Moment bounds for a ligand-bridged chain of three spin-1 ions, with an extra electron

The cluster has eight orbitals and 11 electrons, with model parameters in eV:
- ions A, B and C: orbitals d₁ and d₂ at ε = −2.8; U = 4, J = 0.6
- ligands L and M: orbital p at ε = −3; U = 3
Each atom has Σ εᵢnᵢ + U Σ nᵢ↑nᵢ↓, plus Kanamori's (U − 5J/2)nᵢnⱼ − 2J Sᵢ·Sⱼ + J(c†ᵢ↑c†ᵢ↓cⱼ↓cⱼ↑ + h.c.) for each pair of its orbitals. The hopping −t Σσ (c†ᵢσ cⱼσ + h.c.) has t = 0.6 for A(d₁)–L(p), B(d₁)–L(p), B(d₁)–M(p) and C(d₁)–M(p).

E(S) is this finite model's lowest energy with total spin S, measured from −12.2 eV, the rounded minimum without hopping. Do high-degree operators on single atoms or bilinears between atoms give the better lower bound?

Bounds are rounded outwards (lower ones down, upper ones up). Gaps and percentages come from the printed numbers.

Writing n(s) for n electrons with spin s, the interacting atoms have these lowest energies at and near their fillings:
- A, B and C: 1(1/2) at −2.8; 2(0) at −2.2; 2(1) at −3.4; 3(1/2) at 0.6; 4(0) at 6.8
- L and M: 0(0) at 0; 1(1/2) at −3; 2(0) at −3

Without hopping, a lowest state has 2(1) on A, 2(0) on L, 2(1) on B, 2(0) on M and 3(1/2) on C, at −3.4 − 3 − 3.4 − 3 + 0.6. With it, numerical eigenvectors give E(1/2) ≤ −0.3339, E(3/2) ≤ −0.3385 and E(5/2) ≤ −0.3419. For certified lower bounds we minimize ⟨H⟩ over symmetric moments that make ⟨X†Y⟩ positive semidefinite for X and Y in one list for the whole cluster, in a state annihilated by Σnᵢ − 11, by the total Sᶻ − S and S⁺, and by operators that lead to an impossible sector. The list always has 1, c, c† and the bilinears within each atom.

One route adds the bilinears between atoms, which gives the D, Q and G conditions. The other makes each interacting atom's density matrix positive, and adds the spin-½ parts of its cubic operators c†cc and quintic ones c†c†ccc, with adjoints, in which just one orbital, a hopping one, appears an odd number of times. For example, with A's orbitals numbered in order, the commutator of c₁↑ with that atom's energy is −2.8c₁↑ + 4n₁↓c₁↑ + 2.2n₂↑c₁↑ + 2.8n₂↓c₁↑ − 0.6S⁻₂c₁↓ + 0.6c†₁↓c₂↓c₂↑. Spin dressing adds Sᶻc↑ + S⁻c↓, with an ion's spin and another atom's hopping electron.

constraints | moments for each S | seconds | E(1/2) ≥ | E(3/2) ≥ | E(5/2) ≥ | gap/|E(3/2)|
atomic density matrices | 130, 130, 130 | 0.3 | −0.599 | −0.587 | −0.3420 | 73%
those + cubic | 264, 264, 264 | 0.9 | −0.4044 | −0.3960 | −0.3420 | 17%
those + cubic + quintic | 484, 484, 484 | 1.8 | −0.3956 | −0.3878 | −0.3420 | 15%
DQG | 438, 438, 438 | 1.6 | −0.998 | −0.990 | −0.3420 | 192%
DQG + atomic density matrices | 448, 448, 448 | 2.7 | −0.4039 | −0.3686 | −0.3420 | 8.9%
both routes | 746, 746, 746 | 8.7 | −0.3805 | −0.3572 | −0.3420 | 5.5%
both + spin dressing | 1046, 1046, 1046 | 18 | −0.3609 | −0.3517 | −0.3420 | 3.9%

For the quartet, which hopping takes down to −0.339 eV, DQG leaves 13 times the gap that the atomic route does. The trial states put the quartet 3.4 meV above the sextet, but the best bracket on E(3/2) is 13.2 meV wide, so the table doesn't prove that order. These are some uncertified optimal moments for S = 3/2, each rounded on its own, where a hop is Σσ (c†c + h.c.).

mean of | first row | with cubic | DQG | last row | trial state, symmetrized
electrons in A(d₁) | 1.067 | 1.198 | 1.177 | 1.171 | 1.361
electrons in A(d₂) | 1.240 | 1.148 | 1.179 | 1.211 | 1.000
electrons in L(p) | 1.933 | 1.952 | 1.973 | 1.959 | 1.961
electrons in B(d₁) | 1.000 | 1.246 | 1.175 | 1.180 | 1.355
electrons in B(d₂) | 1.521 | 1.157 | 1.165 | 1.137 | 1.000
spin squared on A | 1.617 | 1.565 | 1.500 | 1.520 | 1.548
spin squared on B | 1.349 | 1.494 | 1.527 | 1.597 | 1.554
hop A(d₁)–L(p) | 0.460 | 0.334 | 0.215 | 0.291 | 0.274
hop L(p)–B(d₁) | 0.474 | 0.317 | 0.215 | 0.285 | 0.270
spin product of A and B | −0.344 | −0.245 | −0.168 | −0.097 | 0.115

Scaling every hopping changes the comparison as follows, leaving out S = 5/2 (within 1 meV throughout).

S | factor | E(S) ≤ | with cubic | gap | DQG | gap
1/2 | 0.25 | −0.0214 | −0.0257 | 20% | −0.750 | 3405%
1/2 | 0.5 | −0.0853 | −0.1023 | 20% | −0.798 | 836%
1/2 | 2 | −1.3083 | −1.603 | 23% | −1.843 | 41%
1/2 | 4 | −5.1342 | −5.757 | 12% | −5.363 | 4.5%
3/2 | 0.25 | −0.0219 | −0.0252 | 15% | −0.750 | 3325%
3/2 | 0.5 | −0.0871 | −0.1002 | 15% | −0.797 | 815%
3/2 | 2 | −1.3116 | −1.561 | 19% | −1.768 | 35%
3/2 | 4 | −5.0867 | −5.340 | 5.0% | −5.1299 | 0.85%